A spin-6 Bose gas with collision energies 3, 9, 6, 9, 0, 6, 7: bounds for all particle numbers

N bosons of spin f = 6 share one spatial mode, so each has 13 states. With n_F the number of pairs of total spin F = 0, 2, 4, 6, 8, 10, 12,
H = 3 n₀ + 9 n₂ + 6 n₄ + 9 n₆ + 6 n₁₀ + 7 n₁₂.
Bound the ground-state energy E_N for every N, and the energy per pair e = lim 2E_N/N².

Bounds are rounded outwards (lower ones down, upper ones up), and the certificate's constant and x_F terms down. Gaps and percentages come from the printed numbers, and pair fractions are rounded to sum to 1.

The energy per pair is linear in the fractions x_F of pairs with each F, and any condensate bounds it from above. In one Zeeman state the x_F are squared Clebsch–Gordan coefficients, and the energies are about 7 for |6⟩, 6.522 for |5⟩, 4.380 for |4⟩, 6.057 for |3⟩, 5.884 for |2⟩, 6.320 for |1⟩ and 5.943 for |0⟩. The lowest has x = (0, 0, 0, 0, 45/133, 110/437, 66/161). Among all superpositions of two Zeeman states, the following have the two lowest interior minima. The state √p |4⟩ + √(1 − p) |−4⟩ has at most (1914/437) p² + (1914/437) (1 − p)² + 6.1637 p(1 − p), which is at most 3.731 at p = 1/2. The state √p |6⟩ + √(1 − p) |0⟩ has at most 7 p² + 5.9435 (1 − p)² + 5.4888 p(1 − p), which is at most 4.571 at p = 0.429. Varying all 13 amplitudes gives e ≤ 3.685, with x ≈ (0.077, 0, 0.136, 0.002, 0.383, 0.198, 0.204).

For k = 1, …, 12, the rank-k multipole's square, N + 2 Σ R_k(F) n_F with the 6j symbol R_k(F) = 13{6 6 F; 6 6 k}, isn't negative. So G_k = Σ R_k(F) x_F ≥ −1/(N − 1), which tends to 0. Minimizing over the x_F under such conditions bounds e from below. Start from e ≥ 0 at x₈ = 1, and each time impose the violated one that gains most. Only the closest runners-up are named, and bounds come from the unrounded minima.
1. G₅ = (−5236 x₀ − 578 x₂ + 2320 x₄ − 903 x₆ − 930 x₈ + 1749 x₁₀ + 484 x₁₂)/5236 is −0.178 there. Imposing G₅ ≥ 0 gives e ≥ 1.716, at x₄ = 93/325 and x₈ = 232/325. In its place, G₁ (which was −0.14) would give 1.000, G₂ (which was −0.48) would give 0.973 and G₆ (which was −0.33) would give 0.746.
2. G₂ = (770 x₀ + 609 x₂ + 280 x₄ − 105 x₆ − 370 x₈ − 275 x₁₀ + 484 x₁₂)/770 is −0.239 there. Imposing G₂ ≥ 0 gives e ≥ 2.723, at x₀ ≈ 0.092, x₄ ≈ 0.408 and x₈ ≈ 0.500. In its place, G₆ (which was −0.31) would give 2.458 and G₁ (which was −0.32) would give 2.067.
3. G₆ = (14212 x₀ − 1938 x₂ − 3800 x₄ + 5253 x₆ − 4710 x₈ + 5797 x₁₀ + 484 x₁₂)/14212 is −0.183 there. Imposing G₆ ≥ 0 gives e ≥ 3.358, at x₀ ≈ 0.132, x₄ ≈ 0.311, x₈ ≈ 0.374 and x₁₀ ≈ 0.183. In its place, G₁ (which was −0.47) would give 3.066.
4. G₁ = (−42 x₀ − 39 x₂ − 32 x₄ − 21 x₆ − 6 x₈ + 13 x₁₀ + 36 x₁₂)/42 is −0.366 there. Imposing G₁ ≥ 0 gives e ≥ 3.664, at x₀ ≈ 0.077, x₄ ≈ 0.137, x₈ ≈ 0.385, x₁₀ ≈ 0.197 and x₁₂ ≈ 0.204. In its place, G₃ (which was −0.12) would give 3.664.
All 12 now hold. As Σ x_F = 1,
3 x₀ + 9 x₂ + 6 x₄ + 9 x₆ + 6 x₁₀ + 7 x₁₂ ≥ 3.664 + 5.934 G₅ + 3.132 G₂ + 2.974 G₆ + 0.8366 G₁ + 4.6963 x₂ + 6.1055 x₆,
so for every N, 3.664 N(N − 1) − 12.8766 N ≤ 2E_N ≤ 3.685 N(N − 1). This certificate is rounded.

Unrounded, the best condensate has, for k ≤ 8, G₁ ≈ 0, G₂ ≈ 0, G₃ ≈ 0, G₄ ≈ 0.20, G₅ ≈ 0, G₆ ≈ 0.0023, G₇ ≈ 0, G₈ ≈ 0.29. With its energy rounded up to 3.685, the excess of 0.021 over 3.664 comes from the certificate's terms (multiplier times value in the unrounded state), led by 6.1055·0.00225 for x₆ (65%) and 2.974·0.00225 for G₆ (32%). The other 3% is rounding.

Any q of the bosons have at least the q-particle ground energy, so that energy per pair also bounds e. It can be taken for the plain H, or after subtracting the best multiples of the G_k.
q | levels | e ≥, plain | e ≥, with G_k | gap | time
2 | 7 | 0.000 | 3.664 | 1.0% | 1 ms
3 | 25 | 2.041 | 3.664 | 1.0% | 0.2 s
4 | 86 | 2.041 | 3.664 | 1.0% | 0.6 s
6 | 676 | 2.810 | 3.669 | 0.79% | 7 s
Gaps are shares of 40/7 − 3.685, the gain over the mean pair energy. So 3.669 ≤ e ≤ 3.685, with the lower bound from the row q = 6, whose own certificate isn't printed. With the energy capped at that upper bound, the linear program proves that the optimal condensate has 0.074 ≤ x₀ and a spin per boson, √(42 G₁), of at most 0.76.

At finite N, the bounds on E_N are:
N | ≥ (same certificate) | ≥ (linear program at this N) | ≤ (diagonalization) | ≤ (condensate)
4 | −3.8 | 1.7 | 12.3 | 22.2
5 | 4.4 | 7.1 | 27.4 | 36.9
6 | 16.3 | 17.7 | 42.2 | 55.3
8 | 51.0 | 51.0 | 85.5 | 103.2
9 | 73.9 | 73.9 | 114.9 | 132.7